Proving the ground-state spin of a linear bridge between formally t₂g² and t₂g³ ions as the crystal field varies

The cluster has eight orbitals and nine electrons, with model parameters in eV:
- ions A and B: orbitals xz, yz and xy at ε = −5.5, with xy raised by 0.3; U = 3, J = 0.5
- ligand L: orbitals x and y at ε = −6; U = 4, J = 1.2
Each atom has Σ εᵢnᵢ + U Σ nᵢ↑nᵢ↓, plus Kanamori's (U − 5J/2)nᵢnⱼ − 2J Sᵢ·Sⱼ + J(c†ᵢ↑c†ᵢ↓cⱼ↓cⱼ↑ + h.c.) for each pair of its orbitals. The hopping −t Σσ (c†ᵢσ cⱼσ + h.c.) has t = 0.9 for A(xz)–L(x), A(yz)–L(y), B(xz)–L(x) and B(yz)–L(y).

Let H(λ) be this Hamiltonian with λ eV added to the levels of A(xy) and B(xy). E(S) is the finite model's lowest energy with nine electrons and total spin S. Which spin is lowest at each point of 0 ≤ λ ≤ 1.5?

Lower bounds are rounded down, intervals where the spin is proved are rounded inwards, and those that contain a crossing outwards. Percentages come from the printed intervals.

Values on a grid prove nothing in between, but each E is a minimum of functions linear in λ, and so is concave. It therefore lies above the chord through any two lower bounds, between their points, and below the straight line ⟨H(λ)⟩ of any one trial state, whose slope is that state's occupation of the raised orbitals. The lower bounds below come from verified Cholesky factorizations (the numbers of multiplets are 2352 for S = 1/2 and 1344 for S = 3/2; 17 s in all), and the lines from the lowest state at each point, rounded upwards.

λ | E(1/2) ≥ | line above E(1/2) | E(3/2) ≥ | line above E(3/2) | other spins ≥
0 | −36.9687 | −36.9686 + 2.0001λ | −37.0326 | −37.0325 + 2.0001λ | −37.0061
0.5 | −35.9687 | −36.9686 + 2.0001λ | −36.0326 | −37.0325 + 2.0001λ | −36.0061
0.95 | −35.1003 | −36.0878 + 1.0396λ | −35.1326 | −37.0325 + 2.0001λ | −35.1061
1 | −35.0484 | −36.0856 + 1.0374λ | −35.0326 | −37.0325 + 2.0001λ | −35.0061
1.5 | −34.5339 | −36.0675 + 1.0225λ | −34.3200 | −35.8505 + 1.0204λ | −34.0137

The lines above E(1/2) from λ = 1 and 1.5 meet at λ ≈ 1.2148, at a height of −34.8254. The nearest rival chord, under E(3/2), is at −34.7265 there and clears both ends too, so S = 1/2 on that whole interval. Between λ = 0.95 and 1, the chord under E(1/2) minus the line −37.0325 + 2.0001λ above E(3/2) goes from 0.032105 to −0.0160, which gives S = 3/2 from 0.95 up to 0.98336. Between λ = 1 and 0.95, the chord under E(3/2) minus the line −36.0856 + 1.0374λ above E(1/2) goes from 0.0156 to −0.03253, which gives S = 1/2 from 1 down to 0.984. The points were chosen one at a time, each near the middle of a long stretch that was still open. Using every interval's chords and the lines from its two ends, they decide this much:

point added | proved | share of the range left open
0 and 1.5 | S = 3/2 on (0, 0.16); S = 1/2 on (1.23, 1.5) | 71%
0.5 | S = 3/2 on (0, 0.61); S = 1/2 on (1.2, 1.5) | 39%
1 | S = 3/2 on (0, 0.89); S = 1/2 on (0.99, 1.5) | 6.7%
0.95 | S = 3/2 on (0, 0.98336); S = 1/2 on (0.98376, 1.5) | 0.027%

The quartet and the doublet cross somewhere in 0.98336 ≤ λ ≤ 0.98376. At λ = 1 their lines' slopes are 2.0001 and 1.0374, so raising λ favours the doublet.